10 repelling beads joined by 24 springs into a bipyramid over an 8-gon

Classical beads a to j move in a plane. Each of the springs ab, ah, ai, aj, bc, bi, bj, cd, ci, cj, de, di, dj, ef, ei, ej, fg, fi, fj, gh, gi, gj, hi, hj has the energy r²/2, and each of the 45 pairs of beads adds 1/r, r being their distance. Springs can cross. Enclose the lowest energy E₀.

Bounds are rounded outwards (lower ones down, upper ones up), the best c down, and energies in other dimensions up. Unless stated otherwise, gaps come from the printed bounds, and shares of the gap are rounded so that they add up.

For any w > 0, 1/r ≥ m(w) − wr²/2 with m = (3/2)w^(1/3), and equality at w = 1/r³. Giving each pair a weight w leaves Σ m(w) plus a quadratic form in the positions, with the matrix Ω = L − L(w), where L is the springs' graph Laplacian and L(w) that of the weights. So Ω ⪰ 0 proves E₀ ≥ Σ m(w).

Equal weights. The degrees are 4, 4, 4, 4, 4, 4, 4, 4, 8, 8, and det(λ − L) = λ(λ − 4)²(λ − 6)(λ − 8)(λ − 10)(λ² − 8λ + 14)². Its lowest nonzero root, 2.5858, must cover the eigenvalue 10w of L(w), so w = 0.2585 (rounded down) and E₀ ≥ 42.99.

Paths. There are 24, 21 pairs at graph distances D = 1, 2. Try w = c/D³. By Cauchy–Schwarz a pair's r² is at most D times the sum of r² along a shortest path, so it loads each spring there by c/D², shared equally among such paths. The loads, divided by c, are
ai aj bi bj ci cj di dj ei ej fi fj gi gj hi hj: 1 + (55/24)/4 = 1.5729
ab ah bc cd de ef fg gh: 1 + (2/3)/4 = 1.1667
Loads up to 1 keep Ω ⪰ 0, so c ≈ 0.6358. The unrounded c gives m ≈ 1.2898, 0.6449 and E₀ ≥ 44.49. Testing Ω directly allows c = 0.7361, for 46.72.

Free weights. E is convex in the Gram matrix of the beads, so its minimum in 9 dimensions is easy to find, and its unrounded distances give the best w, here rounded down.
pairs | D | r | w | m | r in 2D
ab ah bc cd de ef fg gh | 1 | 1.008 | 0.975 | 1.4874 | 0.92–0.97
ai aj bi bj ci cj di dj ei ej fi fj gi gj hi hj | 1 | 1.232 | 0.535 | 1.2177 | 0.99–1.53
ac ag bd bh ce df eg fh | 2 | 1.738 | 0.19 | 0.8623 | 1.74–1.75
ad af be bg cf ch dg eh | 2 | 2.095 | 0.108 | 0.7143 | 2.25–2.32
ae bf cg dh | 2 | 2.184 | 0.0959 | 0.6866 | 2.43–2.51
ij | 2 | 0.813 | 1.85 | 1.8414 | 0.59
Ω has the diagonal 0.288, 0.288, 0.288, 0.288, 0.288, 0.288, 0.288, 0.288, 1.87, 1.87, and exact elimination finds only the positive pivots 0.288, 0.286, 0.163, 0.06, 0.02, 0.02, 0.009, 0.008, 0.01. So E₀ ≥ 48.58. Weights of 14 digits (<0.01 s) give 48.60, and with the best of 150 descents in 2D,
48.60 ≤ E₀ ≤ 49.47.

Relative to the upper bound, the gap is 13% with equal weights, 10% with paths, 5.6% with the best c and 1.8% with free weights. The relaxed optimum spans 5 dimensions (numerically), with Σx² = 4.77, 4.77, 0.637, 0.637, 0.331 along its principal axes. The trial has Σx² = 6.40, 5.99. Of the gap, from unrounded values, 0.1% is the quadratic form Ω, and the tangents lose 99.9%, led by the rows of ai (62.3%), ij (21.2%) and ab (6.0%). The best energies found in 1D (65.45) and in 3D (48.75) obey the same bound.